Casimir bounds for Fe₄Ni₄ as a pair of 4-rings joined by one bond

Sites 1, 3, 5, 7 are Fe³⁺ (s = 5/2); sites 2, 4, 6, 8 are Ni²⁺ (s = 1). H = Σ J Sᵢ·Sⱼ over 9 bonds (model values, cm⁻¹):
J = 60 on 1–5
J = 20 on 1–2, 1–4, 5–6, 5–8
J = 10 on 2–3, 3–4, 6–7, 7–8
Bound E₀, the lowest of its 104,976 energies, by splitting H into solvable pieces.

Bounds are rounded outwards (lower ones down, upper ones up). Gaps, the slack and its shares come from the printed numbers.

If H is a sum of pieces, E₀ is at least the sum of their lowest eigenvalues. S(A) sums the spins on the sites A, so S(A)² = Σ s(s+1) + 2Σ Sᵢ·Sⱼ. Two such spins of sizes a and b, coupled to c (written a ⊗ b → c), have S(A)·S(B) = [c(c+1) − a(a+1) − b(b+1)]/2. Images are under the 8 symmetries generated by (6 8), (2 4) and (1 5)(2 6)(3 7)(4 8).

Minimizing each bond, E₀ ≥ −4×20×1×(5/2 + 1) − 60×(5/2)×(5/2 + 1) − 4×10×1×(5/2 + 1) = −945. That would need S₁·S(2,4,5) = −2×3.5 − 8.75 = −15.75, below its minimum −13.75.

A star is a site with some of its neighbours. A linear program shares the couplings among stars:
  10 S₁·S(2,4,5) ≥ −10×(5/2)×(9/2 + 1) = −137.5; likewise S₅·S(1,6,8)
  10 S₁·S(2,5) ≥ −10×(5/2)×(7/2 + 1) = −112.5; likewise S₁·S(4,5), S₅·S(1,6) and S₅·S(1,8)
  10 S₃·S(2,4) ≥ −10×2×(5/2 + 1) = −70; likewise S₇·S(6,8)
Pairs in several pieces get their full J: 2×10 = 20 on 1–2; 6×10 = 60 on 1–5 (and pairs equivalent by symmetry). So E₀ ≥ −2×137.5 − 4×112.5 − 2×70 = −865. Bicliques such as S(1,3)·S(2,4) gain nothing.

Any state's mean energy bounds E₀ from above. A collinear state with 2, 4, 5, 7 down satisfies every bond and gives −375 − 4×50 − 4×25 = −675. In a coupled state Sᵢ acts as gᵢS(A) (projection theorem), with g = 1 at first. Joining A to B adds the energy K times the product S(A)·S(B), where K = Σ J gᵢgⱼ over the bonds between them:
  Align S(2,4,5) to 9/2: g = 2/9 for s = 1 and 5/9 for s = 5/2.
  Align S(3,6,8) to 9/2: g = 2/9 for s = 1 and 5/9 for s = 5/2.
  S₁ with S(2,4,5), 5/2 ⊗ 9/2 → 2: product (6 − 8.75 − 24.75)/2 = −13.75, K = 2×20×(2/9) + 60×(5/9) = 380/9, energy −5225/9; g scales by (8.75 − 13.75)/6 = −5/6 and 11/6.
  S(1,2,4,5) with S(3,6,8), 2 ⊗ 9/2 → 5/2: product (8.75 − 6 − 24.75)/2 = −11, K = 2×10×(11/27)×(5/9) + 2×20×(2/9)×(55/54) = 1100/81, energy −12100/81; g scales by (6 − 11)/8.75 = −4/7 and 11/7.
  S(1…6,8) with S₇, 5/2 ⊗ 5/2 → 0: product (0 − 8.75 − 8.75)/2 = −8.75, K = 2×10×(22/63) = 440/63, energy −550/9.
So E₀ ≤ −5225/9 − 12100/81 − 550/9 = −64075/81, with S = 0.

method | certified E₀ | relative gap to −813.28
9 bonds | ≥ −945.00 | 16%
+ 14 stars | ≥ −865.00 | 6.4%
+ 2 bicliques | ≥ −865.00 | 6.4%
+ mixtures of S(A)², S(B)², S(A)·S(B) (0.1 s) | ≥ −865.00 | 6.4%
SDP, ⟨O†O⟩ ≥ 0 for O linear in the spins (10 moments, <0.1 s) | ≥ −1027.00 | 26%
SDP, O quadratic (109 moments, <0.1 s) | ≥ −815.29 | 0.25%
collinear | ≤ −675.00 | 17%
coupled | ≤ −791.04 | 2.7%
matrix-product state (24 multiplets kept, S = 0, 0.3 s) | ≤ −813.28 | 0

Uncertified ⟨Sᵢ·Sⱼ⟩, averaged over images, in the matrix-product state (coupled state in brackets): −2.62 (−2.77) on 1–2, −7.99 (−7.64) on 1–5, −3.10 (−2.77) on 2–3. The last split's slack, −813.28 + 865 = 51.72, divides among its pieces by how far their means in that state (from unrounded correlations) exceed their minima:
piece | mean | minimum | share with images
10 S₁·S(2,5) | −106.16 | −112.5 | 49%
10 S₃·S(2,4) | −61.9 | −70 | 31%
10 S₁·S(2,4,5) | −132.4 | −137.5 | 20%